Moment hierarchy for the spin-1 Heisenberg model on the breathing pyrochlore lattice, J = (1, 0.6)

Spins 1 sit on the infinite breathing pyrochlore lattice. Its 3D cell has four sites (A1 to A4), and A2(0,0,1) is A2 shifted by (0,0,1) cells. Each cell's twelve bonds form two symmetry classes:
class 1, J₁ = 1: A1–A2, A1–A3, A1–A4, A2–A3, A2–A4, A3–A4 (making tetrahedra)
class 2, J₂ = 0.6: A1–A2(0,0,1), A1–A3(0,−1,0), A1–A4(−1,0,0), A2–A3(0,−1,−1), A2–A4(−1,0,−1), A3–A4(−1,1,0) (making tetrahedra)
H = Σ J Sᵢ·Sⱼ counts each bond once, with ħ = 1. Bound the ground-state energy per site, e.

Bounds and proved ranges are rounded outwards (lower ends down, upper ends up), and a tiny safety margin can shift even round values. Gaps and percentages come from the printed numbers.

Let c₁, c₂ be the means of ⟨S·S⟩ over each class. Then e = 1.5 c₁ + 0.9 c₂. Adding angular momenta shows 6c₂ ≥ −4 on a tetrahedron (A1, A2(0,0,1), A3(0,−1,0), A4(−1,0,0)) and 6c₁ ≥ −4 on a tetrahedron (A1, A2, A3, A4). Multiplying by 0.15 and 0.25 and summing gives e ≥ −1.6000.

Any state bounds e from above. These repeat a unit along the given cell vectors, perhaps with commuting or disjoint gates on top, so that interval arithmetic can evaluate them on the infinite lattice.
optimized unit | repeated by | e ≤
four unentangled spins | (1,0,0) (0,1,0) (0,0,1) | −0.8 + 10⁻⁶
four spins with 12 commuting gates exp(−iθSᶻSᶻ), one a bond, in local axes | (1,0,0) (0,1,0) (0,0,1) | −1.0930
one 8-site cluster | (1,0,0) (1,−1,1) (0,1,1) | −1.0949
one 8-site cluster joined by two 3-site gates | (1,0,0) (1,−1,1) (0,1,1) | −1.1495

The matrix ⟨P†Q⟩ over any list of operators is positive semidefinite in every state. A ground state averaged over symmetries keeps its energy, so entries can be equated under translations and 24 point operations, and many vanish or coincide by spin symmetries and time reversal. Optimizing over the remaining entries, or moments, is a semidefinite program, whose dual certificate is verified in interval arithmetic. The list is centred on A1, with 1 included, and reach is the sum of an operator's sites' distances from the centre, in bonds. For example, with A1, A2, A2(0,0,1) as sites 0 to 2, the matrix's real part, summed over components, includes
P \ Q | S₀ | S₁ | S₂ | iS₀×S₁ | iS₀×S₂
S₀ | 2 | c₁ | c₂ | −c₁ | −c₂
S₁ | c₁ | 2 | ⟨S₁·S₂⟩ | c₁ | 0
S₂ | c₂ | ⟨S₁·S₂⟩ | 2 | 0 | c₂
iS₀×S₁ | −c₁ | c₁ | 0 | 4 − c₁ − ⟨(S₀·S₁)²⟩ | 2⟨S₁·S₂⟩ − Re⟨(S₀·S₁)(S₀·S₂)⟩
iS₀×S₂ | −c₂ | 0 | c₂ | 2⟨S₁·S₂⟩ − Re⟨(S₀·S₁)(S₀·S₂)⟩ | 4 − c₂ − ⟨(S₀·S₂)²⟩

rung | operators added (how many) | moments | e ≥ | relative gap to −1.1495 | uncertified c₁, c₂ | seconds
1 | Sᵢ to reach 1 (7) | 4 | −1.6001 | 39% | −0.67, −0.67 | <0.1
2 | Sᵢ to reach 3 (73) | 53 | −1.6001 | 39% | −0.67, −0.67 | <0.1
3 | Sᵢ·Sⱼ on bonds to reach 4 (48) | 133 | −1.6001 | 39% | −0.67, −0.67 | <0.1
4 | Sᵢ×Sⱼ on bonds to reach 5 (102) | 495 | −1.3478 | 17% | −0.59, −0.51 | 0.6
5 | rank-2 SᵢSⱼ on bonds to reach 4 (48) | 495 | −1.3478 | 17% | −0.59, −0.51 | 0.6
6 | products of spins two steps apart to reach 2 (81) | 1102 | −1.3404 | 17% | −0.59, −0.51 | 2
7 | three-spin products to reach 2 (60) | 1360 | −1.2957 | 13% | −0.58, −0.48 | 3
8 | Sᵢ·Sⱼ on bonds to reach 5 (102); rank-2 SᵢSⱼ on bonds to reach 5 (102); products of spins two steps apart to reach 3 (189); three-spin products to reach 5 (356) | 6898 | −1.2771* | 11% | −0.57, −0.46 | 130
Rank 2 is the symmetric traceless part of the tensor product, and pairs two steps apart get all three products. Three-spin products live on connected triples, as Sᵢ(Sⱼ·Sₖ) and Sᵢ·(Sⱼ×Sₖ). A * marks a valid bound from a solve that stopped short. Here and below, a list inherits the bound of any list that it contains, where that is higher than its own solve gave.

Starting from rung 7's −1.2957, each group of operators is either dropped or extended by one shell, and the extensions' gains were used to choose rung 8:
operators | e ≥ if dropped | next reach (how many) | moments | e ≥ if extended
Sᵢ | −1.3471* | 4 (151) | 1895 | −1.2957
Sᵢ·Sⱼ on bonds | −1.3124* | 5 (102) | 1603 | −1.2949
Sᵢ×Sⱼ on bonds | −1.3656 | 6 (168) | 1816 | −1.2957
rank-2 SᵢSⱼ on bonds | −1.2957 | 5 (102) | 1603 | −1.2957
products of spins two steps apart | −1.2978 | 3 (189) | 2108 | −1.2943
three-spin products | −1.3404 | 3 (140) | 1949 | −1.2780
Of the extensions that were run, that of three-spin products gains most, 0.0177 or 12% of that rung's gap.

Rung 8 raises the −1.6000 worked out above to −1.2771, with a separate certificate that isn't printed. So −1.2771 ≤ e ≤ −1.1495, which is 0.3495 to 0.4771 below the unentangled state's −0.8. Minimizing and maximizing a mean under rung 7 and e ≤ −1.1495 bounds it too.
symmetry-averaged mean | rung 8, uncertified | best trial state | proved range
c₁ | −0.574 | −0.552 | −0.657 to −0.398
c₂ | −0.462 | −0.357 | −0.614 to −0.183
S·S on A1–A2(−1,0,0) (2 steps) | 0.124 | not run | −0.322 to 0.438
S·S on A1–A1(1,0,0) (2 steps) | 0.124 | not run | −0.536 to 0.924
S·S on A1–A1(1,−1,0) (3 steps) | −0.050 | not run | ≥ −0.765
S·S on A1–A2(1,−1,0) (3 steps) | −0.034 | not run | −0.610 to 0.597
S·S on A1–A1(1,1,1) (4 steps) | 0.034 | not run | not run

At other values of J₂, rung 7 and a state with commuting gates, its repeating unit and angles chosen afresh for each row, give these bounds, beside the rung's uncertified means:
J₂ | e ≥ | e ≤ | relative gap | c₁ | c₂ | S·S on A1–A2(−1,0,0)
0 | −1.0001 | −0.8100 | 23% | −0.67 | −0.0002 | 0.0001
0.2 | −1.0489 | −0.8777 | 20% | −0.64 | −0.30 | 0.09
0.4 | −1.1603 | −0.9740 | 19% | −0.60 | −0.42 | 0.12
0.8 | −1.4442 | −1.2203 | 18% | −0.55 | −0.51 | 0.14
1 | −1.6010 | −1.3534 | 18% | −0.53 | −0.53 | 0.14
1.4 | −1.9309 | −1.6309 | 18% | −0.50 | −0.56 | 0.13